Handy–Bessis bounds for the double well x⁸ − x⁶

A particle on the whole line has H = p² + V, with V = x⁸ − x⁶ and ħ = 2m = 1. V has local minima of −0.105 at x ≈ ±0.866; a local maximum of 0 at x = 0. Bound the lowest level, E₀.

Bounds, including derived ones, are rounded outwards (lower ones down, upper ones up). Widths come from the printed numbers.

The lowest state has no node, so μₜ = ∫xᵗψ dx are the moments of a positive measure. For a test function h, (H − E)h = R with
  R = −h″ + (x⁸ − x⁶ − E)h.
At E = E₀, ∫Rψ dx = 0. Taking h = xᵗ for even t gives
  μₜ₊₈ − μₜ₊₆ − Eμₜ − t(t − 1)μₜ₋₂ = 0
With μ₀ = 1, in terms of E, μ₂, μ₄ and μ₆,
  μ₈ = E + μ₆
  μ₁₀ = 2 + E + Eμ₂ + μ₆
  μ₁₂ = 2 + E + 12μ₂ + Eμ₂ + Eμ₄ + μ₆
  μ₁₄ = 2 + E + 12μ₂ + Eμ₂ + 30μ₄ + Eμ₄ + μ₆ + Eμ₆
  μ₁₆ = 2 + E + E² + 12μ₂ + Eμ₂ + 30μ₄ + Eμ₄ + 57μ₆ + 2Eμ₆

Their Hankel matrix must be positive. For instance,
  μ₄μ₈ − μ₆² = Eμ₄ + μ₄μ₆ − μ₆² ≥ 0
  μ₆μ₁₀ − μ₈² = −E² + 2μ₆ − Eμ₆ + Eμ₂μ₆ ≥ 0
Where that fails, some h has R > 0, which the integral above forbids at E₀. At E = 0.3,
  h = x⁴ − 10x² + 30
  h″ = 12x² − 20
  R = x¹² − 11x¹⁰ + 40x⁸ − 30x⁶ − 0.3x⁴ − 9x² + 11
R is positive, with minimum 1.1 at x ≈ ±0.938. As h > 0 too, the local energy E + R/h exceeds E, and E₀ > 0.3 (Barta).
At E = 1.4,
  h = x⁶ − 20x⁴ + 130x² − 190
  h″ = 30x⁴ − 240x² + 260
  R = x¹⁴ − 21x¹² + 150x¹⁰ − 320x⁸ + 188.6x⁶ − 2x⁴ + 58x² + 6
R is positive, with minimum 6.0 at x = 0. Here h changes sign at x ≈ ±1.43. Kept only where h < 0, so that hR < 0, the test function is a trial state of energy below E, so E₀ < 1.4.
The table has the best bounds found as more moments are used, each with an exactly checked h. Diagonalization guides the search for E. The interval's width is relative to the first excitation energy, E₁ − E₀ ≈ 2.94.

moments up to | largest parity block | E₀ | width | seconds
x⁸ | 3 | ≥ −0.2 | — | 0.02
x¹⁰ | 3 | ≥ −0.2 | — | 0.02
x¹² | 4 | ≥ 0.4 | — | 0.03
x¹⁴ | 4 | [0.86, 1.30] | 0.15 | 0.03
x¹⁶ | 5 | [0.87, 1.12] | 0.085 | 0.03
x²⁰ | 6 | [0.948, 1.013] | 0.022 | 0.04
x²⁴ | 7 | [0.973, 0.9848] | 0.0040 | 0.05
x²⁸ | 8 | [0.98113, 0.9834] | 7.7×10⁻⁴ | 0.06
x³² | 9 | [0.98121, 0.98167] | 1.6×10⁻⁴ | 0.07
x⁴⁰ | 11 | [0.981587, 0.9816013] | 4.9×10⁻⁶ | 0.1

Any positive factor may multiply both the measure and the test function, which changes the recursion. With moments up to x¹⁶, and factors scaled to the diagonalized state's size:

factor | E₀ | width
exp(−0.3x²) | [0.91, 1.18] | 0.092
exp(−0.8x²) | [0.88, 1.13] | 0.085
exp(−2x²) | [0.86, 1.12] | 0.088
exp(−0.2x⁴) | [0.9783, 1.13] | 0.052
exp(−0.5x⁴) | [0.947, 1.11] | 0.055
exp(−x⁴) | ≤ 1.48 | —

With the factor exp(−0.2x⁴),
  R = −h″ + 1.6x³h′ + (x⁸ − 1.64x⁶ + 2.4x² − E)h
  μₜ₊₈ − 1.64μₜ₊₆ + 0.8(2t + 3)μₜ₊₂ − Eμₜ − t(t − 1)μₜ₋₂ = 0
At E = 0.977,
  h = x⁸ − 6.7x⁶ + 15.9x⁴ − 32.35x² + 66.2
  h′ = 8x⁷ − 40.2x⁵ + 63.6x³ − 64.7x
  h″ = 56x⁶ − 201x⁴ + 190.8x² − 64.7
  R = x¹⁶ − 8.34x¹⁴ + 26.888x¹² − 43.226x¹⁰ + 37.877x⁸ − 18.1021x⁶ + 4.3057x⁴ − 0.31405x² + 0.0226
R is positive, with minimum 0.016 at x ≈ ±0.224. Also h > 0, so E₀ > 0.977.
At E = 1,
  h = x¹⁰ − 15x⁸ + 80x⁶ − 178x⁴ + 360x² − 721
  h′ = 10x⁹ − 120x⁷ + 480x⁵ − 712x³ + 720x
  h″ = 90x⁸ − 840x⁶ + 2400x⁴ − 2136x² + 720
  R = x¹⁸ − 16.64x¹⁶ + 104.6x¹⁴ − 290.8x¹² + 422.92x¹⁰ − 426.4x⁸ + 376.04x⁶ − 206x⁴ + 45.6x² + 1
R is positive, with minimum 1.0 at x = 0. Here h changes sign at x ≈ ±1.80, so E₀ < 1.

moments up to | E₀ with this factor | width | seconds
x⁸ | ≥ −0.1 | — | 0.02
x¹⁰ | [−0.1, 1.6] | 0.58 | 0.03
x¹² | [0.63, 1.6] | 0.33 | 0.03
x¹⁴ | [0.63, 1.13] | 0.17 | 0.03
x¹⁶ | [0.9783, 1.13] | 0.052 | 0.04
x²⁰ | [0.9784, 0.9841] | 0.0019 | 0.05
x²⁴ | [0.9809, 0.9822] | 4.4×10⁻⁴ | 0.05
x²⁸ | [0.98148, 0.981624] | 4.9×10⁻⁵ | 0.06
x³² | [0.981588, 0.981605] | 5.8×10⁻⁶ | 0.08
x⁴⁰ | [0.98159774, 0.98159792] | 6.1×10⁻⁸ | 0.1

Let E* be the lowest level for odd states. With test functions x exp(−0.2x⁴) h,
  R = −h″ + (1.6x³ − 2x⁻¹)h′ + (x⁸ − 1.64x⁶ + 4x² − E)h
  μₜ₊₈ − 1.64μₜ₊₆ + 0.8(2t + 5)μₜ₊₂ − Eμₜ − t(t + 1)μₜ₋₂ = 0
  μ₈ = E − 4μ₂ + 1.64μ₆
  μ₁₀ = (3750 + 1025E − 4100μ₂ + 625Eμ₂ − 4500μ₄ + 1681μ₆)/625
  μ₁₂ = (153750 + 42025E + 144400μ₂ + 25625Eμ₂ − 184500μ₄ + 15625Eμ₄ − 93579μ₆)/15625
At E = 3.8,
  h = x⁸ − 7x⁶ + 20x⁴ − 43.6x² + 68.6
  h′ = 8x⁷ − 42x⁵ + 80x³ − 87.2x
  h″ = 56x⁶ − 210x⁴ + 240x² − 87.2
  R = x¹⁶ − 8.64x¹⁴ + 31.48x¹² − 59.6x¹⁰ + 41.104x⁸ + 50.096x⁶ − 95.92x⁴ + 40.08x² + 0.92
R is positive, with minimum 0.50 at x ≈ ±0.986. Also h > 0, so E* > 3.8.
At E = 3.927,
  h = x¹⁰ − 12.4x⁸ + 56.4x⁶ − 132.5x⁴ + 265.7x² − 406.5
  h′ = 10x⁹ − 99.2x⁷ + 338.4x⁵ − 530x³ + 531.4x
  h″ = 90x⁸ − 694.4x⁶ + 1692x⁴ − 1590x² + 531.4
  R = x¹⁸ − 14.04x¹⁶ + 76.736x¹⁴ − 204.996x¹² + 270.753x¹⁰ − 136.5132x⁸ − 40.0228x⁶ + 64.5675x⁴ − 19.4039x² + 2.1255
R is positive, with minimum 0.17 at x ≈ ±0.974. Here h changes sign at x ≈ ±2.06, so E* < 3.927.
Moments up to x⁴⁰ put E* in [3.91930544, 3.91930593], and E* − E₀ in [2.93770752, 2.93770819].